Enclosing the natural occupation numbers of cyclopentanone

Cyclopentanone, C₅H₈O, has the SMILES O=C1CCCC1, whose order numbers its heavy atoms. The conformer taken has these (x, y, z) in Å and their images under (x, y) → (−x, −y): O1 (0, 0, 2.57), C2 (0, 0, 1.36), C3 (0.11, 1.24, 0.46), C4 (−0.24, 0.74, −0.95), H on C3 (−0.52, 2.05, 0.84), H on C3 (1.15, 1.59, 0.51), H on C4 (0.22, 1.33, −1.74), H on C4 (−1.33, 0.77, −1.10). Ĥ is the Coulomb Hamiltonian of 34 electrons (12 more are frozen) in 18 orbitals: 5a² 6a² 3b² 7a² 4b² 8a² 5b² 9a² 6b² 10a² 7b² 11a² 8b² 12a² 13a² 9b² 10b² of Hartree–Fock (RHF) in cc-pVDZ, and the lowest of the 15 virtual combinations closest to the STO-3G space. Its rounded integrals define a finite-basis problem, not the continuum one. Energies are in mEh, with totals counted from E(RHF) = −268.884 Eh. The Fock levels are 5a −1382 (65% on O1), 6a −1127, 3b −989 (26% on H), 7a −936 (22% on H), 4b −808 (36% on H), 8a −731 (23% on H), 5b −667 (32% on H), 9a −660 (44% on O1), 6b −591, 10a −591, 7b −563 (31% on H), 11a −554 (21% on O1), 8b −506 (26% on H), 12a −489, 13a −479 (45% on H), 9b −472 (48% on O1), 10b −390 (52% on O1) and 11b 244 (59% on C2). Percentages are uncertified weights of orbitals on atoms (all H together) and, below, of vectors in excitations i → a of the RHF determinant (only the largest are listed).

ψ is the lowest of 90 ¹A states (in C₂), and n₁ ≥ … ≥ n₁₈ are the eigenvalues of its spin-summed one-electron density matrix. Given sharp floors L under its energy and β under the next level, bound them from the energies E and occupations of trial states φ: the normalized Møller–Plesset wavefunctions through a given order. Bounds are rounded outwards. Widths are taken from the printed bounds; other table entries, intermediate steps and diagnostics use unrounded values.

The margin (±) from Weyl's inequality is rounded up.

The second ¹A level (84% 10b → 11b), rounded down, is β = 196. A verified Cholesky factorization of Ĥ − β plus a rank-one term proves that only ψ lies below it (this step needs the whole matrix, and is not timed below). A converged Temple bound gives L ≈ −26.112. By Eckart, the angle between φ and ψ has sin²θ ≤ (E − L)/(β − L). Half of any orbital's occupation is a probability, sin²α, and no measurement separates two states by more than their angle, so α moves by at most θ. By min–max this holds for each n_k.

Order 2 lies 0.85906 above L, so θ ≤ arcsin √(0.85906/222.112) ≈ 0.06224. Its n₁₈ = 0.0377 has α = 0.1377, so ψ's lies between 2 sin²(0.1377 − θ) and 2 sin²(0.1377 + θ), in [0.011, 0.079]. Its n₁₇ = 1.9656 has α = 1.4392, so ψ's lies between 2 sin²(1.4392 − θ) and 2 sin²(1.4392 + θ), in [1.925, 1.991]. Weyl's inequality with the trace distance gives only n₁₈ = 0.0377 ± 0.125, which does not even prove it positive. The last column divides by the uncertified true n₁₈ = 0.0538.
φ | dimension | ms to find φ | E − L | θ ≤ | true θ (uncertified) | n₁₇ of φ | of ψ | n₁₈ of φ | of ψ | width/n₁₈
RHF | 1 | <0.1 | 26.1 | 0.350 | 0.17 | 2 | [1.764, 2] | 0 | [0, 0.236] | 4.4
order 1 | 90 | 0.1 | 4.20 | 0.139 | 0.079 | 1.9819 | [1.893, 2] | 0.0208 | [0, 0.114] | 2.1
order 2 | 90 | 0.2 | 0.859 | 0.0623 | 0.037 | 1.9656 | [1.925, 1.991] | 0.0377 | [0.011, 0.079] | 1.3
order 3 | 90 | 0.2 | 0.170 | 0.0277 | 0.017 | 1.9568 | [1.939, 1.972] | 0.0464 | [0.031, 0.065] | 0.63
order 4 | 90 | 0.2 | 0.0308 | 0.0118 | 0.0071 | 1.9526 | [1.945, 1.960] | 0.0506 | [0.043, 0.059] | 0.30
order 6 | 90 | 0.3 | 0.000689 | 0.00177 | 0.0010 | 1.9498 | [1.9486, 1.9509] | 0.0533 | [0.0522, 0.0545] | 0.043

With order 6's θ ≤ 0.00177, the largest occupations are:
occupation | φ's natural orbital | in φ | α | in ψ
n₁, n₂, n₃, n₄, n₅, n₆, n₇ | degenerate | 2.0000 | 1.5708 | [1.999992, 2]
n₈ | 28% 8a | 2.0000 | 1.5692 | [1.999977, 2]
n₉ | 41% 8b | 2.0000 | 1.5691 | [1.999976, 2]
n₁₀ | 59% 5a | 2.0000 | 1.5674 | [1.999945, 1.999995]
n₁₁ | 58% 10a | 2.0000 | 1.5659 | [1.999910, 1.999980]
n₁₂ | 77% 6b | 1.9999 | 1.5644 | [1.999865, 1.999957]
n₁₃ | 58% 10b | 1.9999 | 1.5622 | [1.99978, 1.99991]
n₁₄ | 36% 10b | 1.9998 | 1.5609 | [1.99972, 1.99987]
n₁₅ | 37% 5a | 1.9995 | 1.5557 | [1.99942, 1.99965]
n₁₆ | 52% 8a | 1.9978 | 1.5379 | [1.99760, 1.99807]
n₁₇ | 66% 9b | 1.9498 | 1.4117 | [1.9486, 1.9509]

Between 0.02 and 1.98, a common rule for choosing active orbitals, lie n₁₇ to n₁₈, and provably no others. Lowering L by 0.1 would widen n₁₈ to [0.040, 0.068], by 1 to [0.018, 0.105] and by 10 to [0, 0.266].

Varying O1–C2 (moving its two sides rigidly), with new orbitals, order 6 gives:
O1–C2 | E − L | β − L | θ ≤ | n₁₇ of φ | of ψ | n₁₈ of φ | of ψ
1.10 Å | 0.000243 | 266 | 0.000957 | 1.9650 (7b) | [1.9645, 1.9656] | 0.0379 (11b) | [0.0373, 0.0385]
1.21 Å | 0.000689 | 222 | 0.00177 | 1.9498 (9b) | [1.9486, 1.9509] | 0.0533 (11b) | [0.0522, 0.0545]
1.40 Å | 0.00361 | 164 | 0.00470 | 1.9256 (9b) | [1.9219, 1.9292] | 0.0780 (11b) | [0.0743, 0.0817]
1.60 Å | 0.0161 | 143 | 0.0107 | 1.9442 (10b) | [1.936, 1.951] | 0.0612 (11b) | [0.054, 0.069]
1.90 Å | 0.000362 | 243 | 0.00123 | 1.9873 (8a) | [1.98694, 1.98773] | 0.0164 (11b) | [0.01594, 0.01683]

So n₁₈ is higher at 1.40 Å than at any other value shown.